How much frustration a ferromagnet on the J₁–J₂ honeycomb lattice survives, J = (−1, J₂)

Spins 1/2 sit on the infinite J₁–J₂ honeycomb lattice. Its 2D cell has two sites (A1, A2), and A2(−1,0) is A2 shifted by (−1,0) cells. Each cell's nine bonds form two symmetry classes:
class 1, J₁ = −1: A1–A2, A1–A2(−1,0), A1–A2(0,−1) (first neighbours, making a connected net)
class 2, J₂ > 0: A1–A1(1,0), A1–A1(0,1), A1–A1(1,−1), A2–A2(1,0), A2–A2(0,1), A2–A2(1,−1) (second neighbours, making separate nets)
H = Σ J Sᵢ·Sⱼ counts each bond once, with ħ = 1. Bound J₂*, the largest J₂ at which the fully polarized state is a ground state.

Bounds are rounded outwards (lower ones down, upper ones up), and a tiny safety margin can shift even round values. Gaps come from the printed bounds.

Let p₁, p₂ average the singlet projector Π = 1/4 − S·S by class. A cell's energy exceeds the polarized state's by 3p₁ − 6J₂p₂. Three spins obey aΠ₁₂ + bΠ₂₃ ≥ Π₁₃/(1/a + 1/b) for a, b > 0, like conductances in series. The path A1–A2–A1(1,0) spans a class-2 bond. Sharing each ferromagnetic coupling among that path's symmetry copies gives 1/4 to each of its two class-1 bonds. So J₂* ≥ 1/(2 × 4) = 1/8.

To test magnons of long wavelength, tilt the spins by small angles proportional to u = 0, 1 on A1, A2, growing by 3 and 0 per cell along the axes. A bond's Π is then proportional to (Δu)², and by class Σ(Δu)² is 2 × 1² + 2² = 6 and 4 × 3² = 36. So J₂* ≤ 6/36 = 1/6 < 0.167.

A search for compact bound states of two, three or four magnons found none that beats one magnon.

Spread the coefficients of 3p₁ − 6J₂p₂ over a cluster to make an operator W, perhaps with added terms whose weights cancel over equivalent places. If W ≥ 0, then summing its symmetry copies shows that no state lies below the polarized one, so J₂* ≥ J₂. Here is one of 4 clusters tried with tuned weights, the best trade-off of bound and simplicity in its size range:
I, A1 with three of its nine neighbours: A1, A2, A2(−1,0), A2(0,−1)
The table has the best J₂ at which a search by Newton's method certified each, to 0.001, with the number of free weights in brackets.
cluster | sites | equal weights | tuned weights | added pair terms | added four-site terms | gap relative to 0.167 | seconds
I | 4 | 0.166 | none free | none free | none free | 0.60% | <0.1

At J₂ = 0.16, number the sites of I from 1 to 4 and share out these weights evenly:
Π, class 1, total 3: 3 over 1–2, 1–3, 1–4
Π, class 2, total −0.96: −0.96 over 2–3, 2–4, 3–4
Interval Cholesky factorization proves W ≥ 0.019 outside the polarized multiplet, where it vanishes, so J₂* ≥ 0.16. The table's 0.166 comes from a separate certificate at that J₂, with equal weights.

The best lower bound is the table's entry for I with equal weights, whose certificate isn't printed. So 0.166 ≤ J₂* ≤ 0.167. The two sides are only 0.001 apart.